Temple's inequality for a quartic single well

A particle on the line has H = −d²/dx² + V with V = 9x⁴ + 9x³ (ħ²/2m = 1). E₀ is its lowest energy. Enclose E₀ from the mean and variance of H in simple states, with a proved bound on the next level.

Bounds are rounded outwards (lower ones down, upper ones up), and ρ is rounded down. Gaps and percentages come from the rounded numbers as printed.

Let E₁ be the next level. The harmonic potential V₀ = 25x²/4 + 25x/6 has levels eₙ = (5/2)(2n + 1) − 25/36. Since
  V − V₀ + 7/3 = 9x⁴ + 9x³ − 25x²/4 − 25x/6 + 7/3 = 9(x² + x/2 − 1/2)² + (1/2)(x + 1/3)² + 1/36 ≥ 0
min–max gives E₁ ≥ 245/36 − 7/3 = 161/36.

If E₁ ≥ ρ, then (H − E₀)(H − ρ) ≥ 0, so a state of mean energy η < ρ and variance σ² gives Temple's bounds η − σ²/(ρ − η) ≤ E₀ ≤ η. Take ρ = 22/5.

For ψ = φ = e^(−3(x + 1/3)²/2), (H − 2)ψ = (9x⁴ + 9x³ − 9x² − 6x)φ. Averaging over the normalized φ², x is Gaussian with mean −1/3 and variance 1/6, so ⟨x⟩ = −1/3, ⟨x²⟩ = 5/18, ⟨x³⟩ = −11/54, ⟨x⁴⟩ = 67/324, ⟨x⁵⟩ = −199/972, ⟨x⁶⟩ = 1403/5832, ⟨x⁷⟩ = −4985/17496 and ⟨x⁸⟩ = 39433/104976. Then
  (ψ, (H − 2)ψ) = ⟨9x⁴ + 9x³ − 9x² − 6x⟩ = 67/36 − 11/6 − 5/2 + 2 = −17/36
  ‖(H − 2)ψ‖² = ⟨81x⁸ + 162x⁷ − 81x⁶ − 270x⁵ − 27x⁴ + 108x³ + 36x²⟩ = 39433/1296 − 4985/108 − 1403/72 + 995/18 − 67/12 − 22 + 10 = 3211/1296
so η = 2 − 17/36 = 55/36 and σ² = 3211/1296 − (17/36)² = 487/216. Thus E₀ ≥ 55/36 − (487/216)/(22/5 − 55/36) = 13825/18612 > 0.74.

So 0.74 ≤ E₀ ≤ 1.53, a gap of 33% of the zero-point energy (2.36). Numerically (uncertified) E₀ ≈ 1.409. On the same scale the lower bound misses it by 28%, and the upper by 5.1%. By Eckart's inequality this state has a squared overlap of at least (ρ − η)/(ρ − E₀) ≥ (517/180)/(22/5 − 0.74) ≥ 0.78 with the true one.